Diffusion coefficient of an exclusion process with longer or concerted jumps

Each site of an infinite chain is empty (0) or holds a particle (1). Strings of adjacent sites change at these rates:
0100 ⇌ 0010: 1 both ways
0101 ⇌ 0011: 4 both ways
1100 ⇌ 1010: 4 both ways
1101 ⇌ 1011: 1 both ways
1010 ⇌ 0101: 1/2 both ways
In equilibrium the sites are independent, and 0, 1 have probabilities 1/3, 2/3. Particles are conserved, so there is no gap: if nothing else is conserved, hydrodynamics predicts that a wave of small wave number k relaxes at the rate Dk². Bound the Green–Kubo coefficient D.

Bounds are rounded outwards (lower ones down, upper ones up). Percentages come from the printed bounds, and the one after “at least” is rounded down.

The density is 2/3, and the particle number's variance per site is χ = 2/9. By the Varadhan–Spohn formula, Dχ is the infimum of ΣPc(d + δG)². The sum is over the forward moves, of probability P, rate c and particle displacement d, and δG is the change in any weighted count G of local patterns. G = 0 gives Dχ ≤ (2/81) + (4/81)(4) + (4/81)(4) + (8/81) + (4/81)(1/2)(4) = 50/81, so D ≤ 25/9.

Upper bounds. Let N count a pattern, with * for any site. Scaling one count optimally removes b²/A, where b = ΣPc·d·δG and A = ΣPc·δG². For G = N(1*11) − N(11*1), the flux Pc splits by (d, δG) as (1, −1): 1280/6561, (1, 0): 194/729, (1, 1): 112/2187, (1, 2): 40/6561, (2, 0): 98/6561, (2, 1): 56/6561, (2, 2): 8/6561. The distinct gains from a pattern of up to 4 sites that contains no 0, alone or less its mirror image:
G | b | A | D ≤
N(1*11) | −40/729 | 460/2187 | 2.714
N(1*11) − N(11*1) | −80/729 | 1864/6561 | 2.588

Lower bounds. Take other reversible rates a, of either sign, on the same moves, such that forward minus backward rates in a window equal h(window less its last site) − h(window less its first). Then ΣPa·δG = 0 for every G, and Cauchy–Schwarz gives Dχ ≥ (ΣPad)²/Σ(Pa²/c).
With each rule padded to 4 sites, take a = 6 for 0100→0010, 7 for 0101→0011, 7 for 1100→1010, 4 for 1101→1011, 4 for 1010→0101. Then h = 6[*1*] + [*11] + 3[1*1] + [11*] − 4[111], where brackets test a pattern. So Dχ ≥ (44/27)²/(142/27), and D ≥ 484/213.
With each rule padded to 6 sites, take a = 3 for 001000→000100, 10 for 001001→000101, 10 for 101000→100100, 17 for 101001→100101, 16 for 001010→000110, 14 for 001011→000111, 23 for 101010→100110, 21 for 101011→100111, 16 for 011000→010100, 23 for 011001→010101, 14 for 111000→110100, 21 for 111001→110101, 11 for 011010→010110, 9 for 011011→010111, 9 for 111010→110110, 7 for 111011→110111, 10 for 010100→001010, 9 for 010101→001011, 9 for 110100→101010, 8 for 110101→101011. Then h = 3[**1**] + 7[**1*1] + 13[**11*] − 9[**111] − 7[*1**1] + 4[*1*1*] + 8[*1*11] + 13[*11**] − 19[*111*] + [*1111] − 7[1**1*] + 7[1*1**] + [1*1*1] − [1*111] + 8[11*1*] + [11*11] − 9[111**] − [111*1] + [1111*]. So Dχ ≥ (946/243)²/(20638/729), and D ≥ 2.409.

Optimizing over all patterns, or all such rates, within a window:
sites | independent choices of a | D ≥ | D ≤ | seconds
2 | – | – | 2.778 | <0.01
3 | – | – | 2.778 | <0.01
4 | 3 | 2.2727 | 2.588 | 0.01
5 | – | – | 2.585 | 0.02
6 | 6 | 2.410 | 2.5764 | 0.09
7 | – | – | 2.5757 | 0.4
8 | 16 | 2.558 | 2.5750 | 2
10 | 54 | 2.5695 | – | 1

So 2.5695 ≤ D ≤ 2.5750, a width of 0.21% of the upper bound. The uncorrelated estimate G = 0 is too high by at least 7.8%. With the same rates at other densities (a on 8 sites, G on 7):
density | bound from G = 0 | D ≥ | D ≤
2/11 | 2.191 | 2.092 | 2.098
2/5 | 2.920 | 2.663 | 2.686
6/7 | 1.980 | 1.913 | 1.917
18/19 | 1.399 | 1.387 | 1.389